A particle in a polyiamond of 19 triangles

·· ▲A ·· ▲B ▼C ▲D
▲E ▼F ▲G ▼H ▲I ▼J
▼K ▲L ▼M ▲N ▼O ▲P
·· ▼Q ▲R ▼S ·· ··

These equilateral triangles of side 1 are joined along their common edges. Bound the lowest eigenvalue λ₁ of the continuum −∇² with hard walls. How fast do the bounds converge?

Bounds are rounded outwards (lower ones down, upper ones up), and the tabulated levels μ are rounded down. Gaps and errors come from the printed numbers.

The area is 19√3/4, so Faber–Krahn gives λ₁ ≥ 2.208. Along the three lattice directions, chord lengths ℓ are at most (4, 3, 3) in G, H, I, L, M, N and O; (4, 3, 2) in B, J, Q, R and S; (3, 3, 2) in E, F and K. Each chord costs at least π²/ℓ², |∇ψ|² is 2/3 of the three squared derivatives' sum, and no triangle, listed or not, has a smaller Σ1/ℓ² than the first, so λ₁ ≥ (2π²/3)(1/16 + 1/9 + 1/9) ≥ 1.873.

Crouzeix–Raviart functions are linear on each triangle and match only at edge midpoints. Their lowest level μ obeys μu = 16u − 4s, where s sums u over the other edges of an edge's two triangles. By Collatz–Wielandt, the largest s/u for any positive u on the 22 inner edges bounds μ from below:

edge | u | s | s/u ≤
AF | 31 | 36 + 70 = 106 | 3.420
BC | 18 | 50 + 11 = 61 | 3.389
BH | 50 | 18 + 82 + 71 = 171 | 3.420
CD | 11 | 18 + 17 = 35 | 3.182
DJ | 17 | 11 + 45 = 56 | 3.295
EF | 36 | 31 + 22 + 70 = 123 | 3.417
EK | 22 | 36 + 39 = 75 | 3.410
FG | 70 | 31 + 36 + 82 + 90 = 239 | 3.415
GH | 82 | 50 + 70 + 90 + 71 = 281 | 3.427
GM | 90 | 70 + 82 + 73 + 83 = 308 | 3.423
HI | 71 | 50 + 82 + 45 + 66 = 243 | 3.423
IJ | 45 | 17 + 71 + 66 = 154 | 3.423
IO | 66 | 71 + 45 + 70 + 40 = 226 | 3.425
KL | 39 | 22 + 73 + 38 = 133 | 3.411
LM | 73 | 90 + 39 + 38 + 83 = 250 | 3.425
LQ | 38 | 39 + 73 + 17 = 129 | 3.395
MN | 83 | 90 + 73 + 70 + 51 = 284 | 3.422
NO | 70 | 66 + 83 + 51 + 40 = 240 | 3.429
NS | 51 | 83 + 70 + 20 = 173 | 3.393
OP | 40 | 66 + 70 = 136 | 3.400
QR | 17 | 38 + 20 = 58 | 3.412
RS | 20 | 51 + 17 = 68 | 3.400

So μ ≥ 16 − 4×24/7 = 16/7, from NO. Liu's bound 1/λ₁ ≤ 1/μ + (0.1893h)² allows for what such functions miss on triangles of side h. With h = 1 it gives λ₁ ≥ 2.112. From above, take a continuous piecewise linear ψ with these values on the lattice with h = 1/2, where dots lie on the wall:

         ·       ·   ·   ·
       ·   ·   ·   4   3   ·
     ·   4   ·   8   8   4   ·
   ·   7  12  14  14   8   ·
 ·   6  14  19  18  12   ·
   ·   9  17  18  13   5   ·
     ·   9  13  10   ·   ·   ·
       ·   6   6   ·
         ·   ·   ·

With Σψ² = 3205 and Σψψ′ = 7921 over neighbouring pairs, λ₁ ≤ 32(9615 − 7921)/(9615 + 7921) ≤ 3.092. On finer meshes, the same two methods give:

h | edges | μ | lower | upper | gap/upper | time
1/2 | 101 | 2.6200 | 2.5599 | 3.0843 | 17% | 7 ms
1/4 | 430 | 2.73183 | 2.7152 | 2.8938 | 6.2% | 10 ms
1/8 | 1772 | 2.774279 | 2.76997 | 2.83406 | 2.3% | 30 ms
1/16 | 7192 | 2.79062 | 2.78953 | 2.81365 | 0.86% | 0.2 s (also bounding λ₂ to λ₅)

Given λ₂ ≥ 5.62 from the last mesh, Lehmann–Goerisch with 1677 quartic functions narrows this to 2.801427 ≤ λ₁ ≤ 2.801527.

Against λ₁ ≈ 2.80148, halving h divides the lower bound's error by 2.80, 2.74 and 2.64 in turn, and the upper bound's by 3.06, 2.83 and 2.68. The widest corner is 300°, where ψ grows as r^(3/5), so the factor should tend to 2^(6/5) = 2.30 rather than 4.